Two-electron density-matrix bounds for oxirene (C₂H₂O), (12e, 12o)

The model geometry is planar C2v, with these bond lengths in Å: C1–C2 1.27; each C–O 1.48; C1–H1, C2–H2 1.08. Angle: H1–C1–C2 162°. H is the Coulomb Hamiltonian of 12 electrons in the 12 natural orbitals of a ¹A₁ CASSCF/cc-pVDZ solution, with 5 inner orbitals (3 a₁, 1 b₁, 1 b₂) kept full. This finite model is defined by its integrals in double precision, and its lower bounds say nothing about the continuum.

Orbitals (C2v labels; main atomic weights):
1 (a₁): σ(C1–C2); C 2s 64%, C 2p 14%
2 (b₂): σ(C–H); H 1s 38%, C 2p 34%
3 (a₁): σ(C–C, C–H); C 2p 65%, H 1s 30%
4 (b₂): σ(C–O); O 2p 70%, C 2p 24%
5 (a₁): σ(C–O); C 2p 50%, O 2p 48%
6 (b₁): π(C1–C2); C 2p 98%
7 (a₂): π*(C1–C2); C 2p 99%
8 (b₂): σ*(C–O); C 2p 61%, O 2p 28%
9 (a₁): σ*(C–O); C 2p 37%, O 2p 37%
10 (b₂): σ*(C–C, C–H); C 2s 55%, H 1s 26%
11 (a₁): σ*(C–H); H 1s 55%, C 2p 21%
12 (b₂): σ*(C–C, C–H); C 2p 59%, H 1s 30%

The determinant Φ with occupations |222222000000⟩ lies at −151.5902 hartree. E is H's lowest singlet eigenvalue, in millihartree (mEh) from there, and −E will be called the correlation energy. How closely does each positivity condition bound E, and what does it forbid?

Energy bounds are rounded outwards (lower ones down, upper ones up). The gaps and percentages that follow come from the printed numbers, and are rounded down where marked ≥.

⟨H⟩ is linear in the one- and two-electron density matrices (the moments), so its minimum under conditions that every state obeys is a lower bound, here certified in interval arithmetic. The minimizing moments are called the optimum. With annihilators a, occupations n = a†a and their total N, ⟨B†B⟩ ≥ 0 for any linear combination B of monomials aa (D), a†a† (Q) or a†a (G). For aaa (T1) or a†aa (T2), the three-electron terms cancel in ⟨B†B + BB†⟩ ≥ 0. The moments are spin-invariant, and obey the sum rules ⟨X(N − 12)⟩ = ⟨XS_z⟩ = 0 for X = 1 or a†a. So the 12 electrons form 21 singlet and 45 triplet pairs, as do the 12 holes. The 1,692 distinct moments fill blocks of these sizes.
operators | A₁ | A₂ | B₁ | B₂
D, Q, spin 0 | 32 | 10 | 10 | 26
D, Q, spin 1 | 20 | 10 | 10 | 26
G, spin 0 | 52 | 20 | 20 | 52
G, spin 1 | 52 | 20 | 20 | 52
T1, spin 1/2 | 185 | 101 | 101 | 185
T1, spin 3/2 | 65 | 45 | 45 | 65
T2, spin 1/2 | 560 | 304 | 304 | 560
T2, spin 3/2 | 250 | 146 | 146 | 250

H couples Φ by V = 150 mEh to a function with occupations |222220200000⟩ that lies Δ = 673 above it, so those two alone reach about Δ/2 − √(V² + Δ²/4) = −32. Full CI (58,016 ¹A₁ functions) gives a state Ψ with the leading weights |222222000000⟩ 0.886, |222220200000⟩ 0.026, |222112011000⟩ 0.014, |222022020000⟩ 0.0084, |222202002000⟩ 0.0069, |122221100100⟩ 0.0055 and occupations 1.982, 1.979, 1.977, 1.955, 1.949, 1.917, 0.083, 0.052, 0.043, 0.029, 0.021, 0.013. Ψ proves E ≤ −194.932 and is numerically exact, so a lower bound's gap to that is its own slack. Among cheaper upper bounds, CISD (227 functions) gives −177.7, CISDT (1,647 functions) gives −179.4 and CISDTQ (7,442 functions) gives −194.15.

In the ladder, Pauli caps each spin orbital at one electron. An eigenvalue is the least value of a condition's mean square over B with coefficients of norm 1, and the last column has those below −10⁻⁵ of the next two conditions, at each optimum.
conditions | E ≥ | gap | gap over −E | seconds | eigenvalues
D | −9931 | 9736.068 | 4995% | 1.2 | Q −4.8, G −29
D+Pauli | −7841 | 7646.068 | 3922% | 1.4 | Q −1.0, G −8.8
DQ | −4107 | 3912.068 | 2007% | 1.5 | G −5.0, T1 −0.50
DG | −252.6 | 57.668 | 30% | 1.8 | Q −0.057, T1 −0.056
DQG | −242.4 | 47.468 | 24% | 2.1 | T1 −0.014, T2 −0.020
DQG+T1 | −213.66 | 18.728 | 9.6% | 5.6 | T2 −0.0046
DQG+T2 | −196.648 | 1.716 | 0.88% | 69 | –
DQG+T1+T2 | −196.648 | 1.716 | 0.88% | 76 | –

D alone lets orbital 2 [σ(C–H)] hold 5.05 electrons, and Pauli closes 21% of the D gap.

The D+Pauli optimum violates Q, for example on orbital 4 [σ(C–O)]. For B = a†₄↑a†₄↓, B†B = (1−n₄↑)(1−n₄↓) = 1 − n₄↑ − n₄↓ + n₄↑n₄↓ has the mean 0.011 in Ψ, but −0.837 in that optimum. In all, Q closes 49% of the D+Pauli gap. Imposing this inequality alone gives E ≥ −7770, or 1.9% of the gain from Q.

The DQ optimum violates G, for example on orbitals 3 [σ(C–C, C–H)] and 11 [σ*(C–H)]. For B = a†₃↑a₁₁↑, B†B = (1−n₃↑)n₁₁↑ = n₁₁↑ − n₃↑n₁₁↑ has the mean 0.005 in Ψ, but −0.673 in that optimum. In all, G closes 99% of the DQ gap. Imposing this inequality alone gains next to nothing. All of G on these 2 orbitals gains next to nothing.

The DG optimum violates Q, for example on orbitals 4 [σ(C–O)] and 8 [σ*(C–O)]. Take B₁ = a†₈↑a†₈↓ and B₂ = a†₄↑a†₄↓.
rounded mean of | Ψ | DG
B₁†B₁ = (1−n₈↑)(1−n₈↓) = 1 − n₈↑ − n₈↓ + n₈↑n₈↓ | 0.960 | 0.960
B₂†B₂ = (1−n₄↑)(1−n₄↓) = 1 − n₄↑ − n₄↓ + n₄↑n₄↓ | 0.011 | 0.011
B₁†B₂ = a₈↓a₈↑a†₄↑a†₄↓ = a†₄↑a†₄↓a₈↓a₈↑ | −0.094 | −0.136
In the last column the cross term's size exceeds the Cauchy–Schwarz limit √(0.960×0.011) = 0.103. For B = B₁ + 6B₂, ⟨B†B⟩ = 0.960 + 36×0.011 − 12×0.136 = −0.276, against 0.228 in Ψ. In all, Q closes 18% of the DG gap. Imposing this 2×2 block alone gives E ≥ −252.4, or 2.0% of the gain from Q. All of Q on these 2 orbitals gives E ≥ −252.3, or 2.9% of that gain.

The DQG optimum violates T1, for example on orbitals 4, 5 [σ(C–O)], 6 [π(C1–C2)], 7 [π*(C1–C2)] and 9 [σ*(C–O)]. Take B₁ = a₇↑a₅↑a₄↑ and B₂ = a₉↑a₆↑a₅↑ (braces are anticommutators).
rounded mean of | Ψ | DQG
{B₁†, B₁} = n₄↑n₅↑n₇↑ + (1−n₄↑)(1−n₅↑)(1−n₇↑) = 1 − n₄↑ − n₅↑ − n₇↑ + n₄↑n₅↑ + n₄↑n₇↑ + n₅↑n₇↑ | 0.0400 | 0.0411
{B₂†, B₂} = n₅↑n₆↑n₉↑ + (1−n₅↑)(1−n₆↑)(1−n₉↑) | 0.0064 | −0.0002
{B₁†, B₂} = −[n₅↑ + (1−n₅↑)]a†₄↑a†₇↑a₉↑a₆↑ = −a†₄↑a†₇↑a₉↑a₆↑ | 0.0075 | 0.0115
The last column's −0.0002 for B₂ is already impossible, and the cross term makes it worse. For B = B₁ − 3B₂, ⟨B†B + BB†⟩ = 0.0411 − 9×0.0002 − 6×0.0115 = −0.0297, against 0.0526 in Ψ. In all, T1 closes 61% of the DQG gap. Imposing this 2×2 block alone gains next to nothing. All of T1 on these 5 orbitals gains next to nothing.

The DQG optimum violates T2, for example on orbitals 4, 5 [σ(C–O)], 6 [π(C1–C2)], 7 [π*(C1–C2)] and 9 [σ*(C–O)]. Take B₁ = a†₆↓a₅↑a₄↓ and B₂ = a†₇↑a₉↑a₅↑.
rounded mean of | Ψ | DQG
{B₁†, B₁} = n₄↓n₅↑(1−n₆↓) + (1−n₄↓)(1−n₅↑)n₆↓ = n₆↓ + n₄↓n₅↑ − n₄↓n₆↓ − n₅↑n₆↓ | 0.043 | 0.044
{B₂†, B₂} = n₅↑(1−n₇↑)n₉↑ + (1−n₅↑)n₇↑(1−n₉↑) | 0.007 | 0.000
{B₁†, B₂} = −[n₅↑ + (1−n₅↑)]a†₄↓a†₇↑a₉↑a₆↓ = −a†₄↓a†₇↑a₉↑a₆↓ | 0.005 | 0.013
In the last column B₂ has a mean square of about zero, which by Cauchy–Schwarz leaves no room for such a cross term. For B = B₁ − 3B₂, ⟨B†B + BB†⟩ = 0.044 + 9×0.000 − 6×0.013 = −0.034, against 0.076 in Ψ. In all, T2 closes 96% of the DQG gap. Imposing this 2×2 block alone gains next to nothing. All of T2 on these 5 orbitals gives E ≥ −242.1, or 0.7% of the gain from T2.

T2 closes 91% of the DQG+T1 gap. Its eigenvalue −0.0046 at that optimum belongs to B = 0.25 a†₇↑a₁₀↑a₆↑ − 0.24 a†₈↑a₉↑a₄↑ + 0.19 n₉↑a₅↑ − 0.19 a†₈↑a₁₀↑a₅↑ − 0.18 a†₁↓a₂↓a₂↑ + …

The optima's moments, here and above, are uncertified. In this selection, n with no arrow counts both spins, and S is an orbital's spin.
rounded mean of | Ψ | DQG+T1+T2 | DQG+T1 | DQG | DQ
n₁ | 1.982 | 1.982 | 1.980 | 1.971 | 1.000
n₂ | 1.979 | 1.978 | 1.975 | 1.968 | 1.000
n₃ | 1.977 | 1.976 | 1.973 | 1.972 | 1.000
n₄ | 1.955 | 1.953 | 1.947 | 1.942 | 1.000
n₅ | 1.949 | 1.947 | 1.941 | 1.941 | 1.000
n₆ | 1.917 | 1.916 | 1.906 | 1.898 | 1.000
n₇ | 0.083 | 0.085 | 0.093 | 0.103 | 1.000
n₈ | 0.052 | 0.053 | 0.061 | 0.062 | 1.000
n₉ | 0.043 | 0.045 | 0.052 | 0.055 | 1.000
n₁₀ | 0.029 | 0.029 | 0.035 | 0.039 | 1.000
n₁₁ | 0.021 | 0.022 | 0.025 | 0.031 | 1.000
n₁₂ | 0.013 | 0.013 | 0.014 | 0.018 | 1.000
a†₇↑a†₇↓a₆↓a₆↑ | −0.165 | −0.166 | −0.165 | −0.164 | 0.000
a†₈↑a†₈↓a₄↓a₄↑ | −0.094 | −0.095 | −0.108 | −0.126 | 0.031
a†₉↑a†₉↓a₅↓a₅↑ | −0.085 | −0.087 | −0.099 | −0.114 | −0.004
S₄·S₈ | −0.009 | −0.009 | −0.009 | −0.007 | 0.182
S₆·S₇ | −0.009 | −0.009 | −0.009 | −0.008 | 0.007

So −196.648 ≤ E ≤ −194.932. CISD provably holds at least 177.7/242.4 ≥ 73.3% of the correlation energy by DQG, and 177.7/196.648 ≥ 90.3% by DQG+T1+T2.